Stretching zero-point energy of propargylsilane

Consider the 9 bonds of propargylsilane (SMILES C#CC[SiH3]), leaving out all other motion: 1 is C–C (1.456 Å, a = 1.8 Å⁻¹); 2 is C–C (1.213 Å, a = 1.88 Å⁻¹); 3 is C–Si (1.911 Å, a = 1.5 Å⁻¹); 4 and 5 are C–H (1.105 Å, a = 1.96 Å⁻¹); 6 is C–H (1.073 Å, a = 1.87 Å⁻¹); 7 and 8 are Si–H (1.490 Å, a = 1.46 Å⁻¹); 9 is Si–H (1.493 Å, a = 1.46 Å⁻¹). With Δrᵢ a bond's extension and aᵢ its Morse parameter, let xᵢ = aᵢΔrᵢ ∈ ℝ, pᵢ = −i∂/∂xᵢ and yᵢ = 1 − exp(−xᵢ). Wilson's kinetic matrix and B3LYP/def2-SVP force constants, rounded and without couplings under 0.4%, give symmetric matrices g and f. In cm⁻¹, H = p·gp + y·fy, with

p·gp = 9.1p₁² + 9.93p₂² + 4.52p₃² + 69.7(p₄² + p₅²) + 63.4p₆² + 36.9(p₇² + p₈² + p₉²) − 9.5p₁p₂ − 2.9p₁p₃ − 3.5(p₁p₄ + p₁p₅) − 9.9p₂p₆ − 2.6(p₃p₄ + p₃p₅) − 0.9(p₃p₇ + p₃p₈) − 0.85(p₃p₉ + p₇p₉ + p₈p₉) − 3p₄p₅ − 0.86p₇p₈,
y·fy = 43300y₁² + 122000y₂² + 29400y₃² + 33700(y₄² + y₅²) + 46400y₆² + 34100(y₇² + y₈²) + 33500y₉² + 3300y₁y₂ + 2300y₁y₃ + 1800(y₁y₄ + y₁y₅) − 1000y₂y₃ − 1200y₂y₆ + 670(y₃y₄ + y₃y₅) + 740(y₃y₇ + y₃y₈) + 820y₃y₉ + 430y₄y₅ + 610(y₇y₈ + y₇y₉ + y₈y₉).

Bound its lowest eigenvalue E. All claims are about this model, not about experiment.

Bounds, including any figure marked "at least", are rounded outwards (lower ones down, upper ones up); within lower bounds, ε and d·η/2 are rounded up, and the bonds' energies down. The percentages below come from the printed numbers.

Uncoupled, each bond would be a Morse oscillator with energy √(gᵢᵢfᵢᵢ) − gᵢᵢ/4, in all 625.443 + 1098.181 + 363.408 + 2·1515.184 + 1699.306 + 2·1112.510 + 1102.598 = 10144.324. Since |2gᵢⱼpᵢpⱼ| ≤ ε(gᵢᵢpᵢ² + gⱼⱼpⱼ²) for ε = |gᵢⱼ|/√(gᵢᵢgⱼⱼ), and likewise for f, paying for the cross terms leaves the shares (0.133, 0.302, 0.522, 0.834, 0.834, 0.802, 0.941, 0.941, 0.943) of the gᵢᵢ and (0.896, 0.96, 0.898, 0.958, 0.958, 0.992, 0.969, 0.969, 0.966) of the fᵢᵢ. So E ≥ 216.39 + 591.89 + 248.99 + 2·1355.39 + 1517.13 + 2·1062.46 + 1052.45 = 8462.55, and with one quantum in bond 1 the next level is at least 8893.51.

Completing a square with any vector field F(x) gives p·gp ≥ div F − F·g⁻¹F. Take F = N(y − η) for a matrix N with diagonal d, so that div F = Σdᵢ(1 − yᵢ), and put η = f⁻¹d/2. What remains is a quadratic form, and

E ≥ tr N − d·η/2 whenever f − Nᵀg⁻¹N ⪰ 0.

For N = diag(283.7, 638.1, 217, 1436.8, 1436.8, 1533.5, 1105.4, 1105.4, 1096.9) that matrix has the pivots 30200, 57200, 17300, 3140, 2550, 1430, 698, 509, 6.52, and E ≥ 8853.6 − 70.84. The choice N = √(gf) makes the matrix vanish. Its trace is half the sum of the harmonic frequencies 678.2, 1048.0, 2222.1, 2229.0, 2240.9, 2246.4, 3040.1, 3088.1, 3481.0, which before their rounding is at least 10136.91. It has d = (581.86, 1070.89, 355.95, 1531.65, 1531.65, 1710.18, 1121.54, 1121.54, 1111.63) and η = (0.00549, 0.00443, 0.00477, 0.0224, 0.0224, 0.0185, 0.0161, 0.0161, 0.0162), whose unrounded values give d·η/2 ≤ 82.01.

From above, take the product of exp(−bᵢ(1 − mᵢ)xᵢ + bᵢyᵢ), with b = (68.98, 110.8, 80.65, 21.99, 21.99, 27.05, 30.4, 30.4, 30.13) and means ⟨y⟩ = m = (0.00601, 0.00454, 0.0049, 0.0224, 0.0224, 0.0185, 0.0161, 0.0161, 0.0162). Its energy is 5031.56 (kinetic) + 5031.95 (variances) + 82.49 (m·fm). Ritz's method multiplies it by polynomials in y. Each distance below is to the best opposite bound, 10054.90 or 10055.19, relative to the anharmonic correction 82.01.

method | bound | distance | time
N diagonal | ≥ 8782.76 | 1550% | 60 ms
N on bonds that meet (37 entries) | ≥ 10026.1 | 35% | 70 ms
N full (81 entries) | ≥ 10054.90 | 0.35% | 50 ms
degree 0 (1 function) | ≤ 10146.1 | 111% | 60 ms
degree 2 (55 functions) | ≤ 10061.2 | 7.7% | 70 ms
degree 4 (715 functions) | ≤ 10055.60 | 0.85% | 100 ms
degree 6 (5005 functions) | ≤ 10055.19 | 0.35% | 600 ms

Temple's inequality cannot start, since 8893.51 is 1160 below the trial energy. So 10054.90 ≤ E ≤ 10055.19 for propargylsilane, and the uncoupled value is too high by at least 89.

Forcing some entries of N to zero, and maximizing its trace again, shows what the 5 kinds of pair with the largest |NᵢⱼNⱼᵢ| are worth; the loss is the fall in the lower bound. Couplings are relative to the geometric mean of the diagonal, and the correlation of the y's is the Ritz state's.

pairs | bonds | in g | in f | correlation | loss
(1,2) | C–C, C–C | −0.500 | 0.023 | −0.273 | 410
(2,6) | C–C, C–H | −0.197 | −0.008 | −0.095 | 250
(1,3) | C–C, C–Si | −0.226 | 0.032 | −0.141 | 93
(3,4) (3,5) | C–Si, C–H | −0.073 | 0.011 | −0.034 | 68
(2,3) | C–C, C–Si | 0 | −0.008 | −0.008 | 17

For other masses, recalculate the full N, and the Ritz value at degree 6 with b and m adapted to the new g. A deuteron on bond 4 makes g₄₄ = 37.6 and 9653.56 ≤ E ≤ 9653.85. A deuteron on bond 6 makes g₆₆ = 34.18 and 9596.50 ≤ E ≤ 9596.82. A deuteron on bond 7 makes g₇₇ = 19.09 and 9744.11 ≤ E ≤ 9744.39. A deuteron on bond 9 makes g₉₉ = 19.09 and 9746.91 ≤ E ≤ 9747.19. In this model deuterium therefore prefers bond 6 (C–H), by at least 56 cm⁻¹.

Gaps and ratios use the printed bounds unless stated. Intermediate decimals and uncertified values are each rounded from full precision. The final lower bound is that of the full N, kept to eight decimals.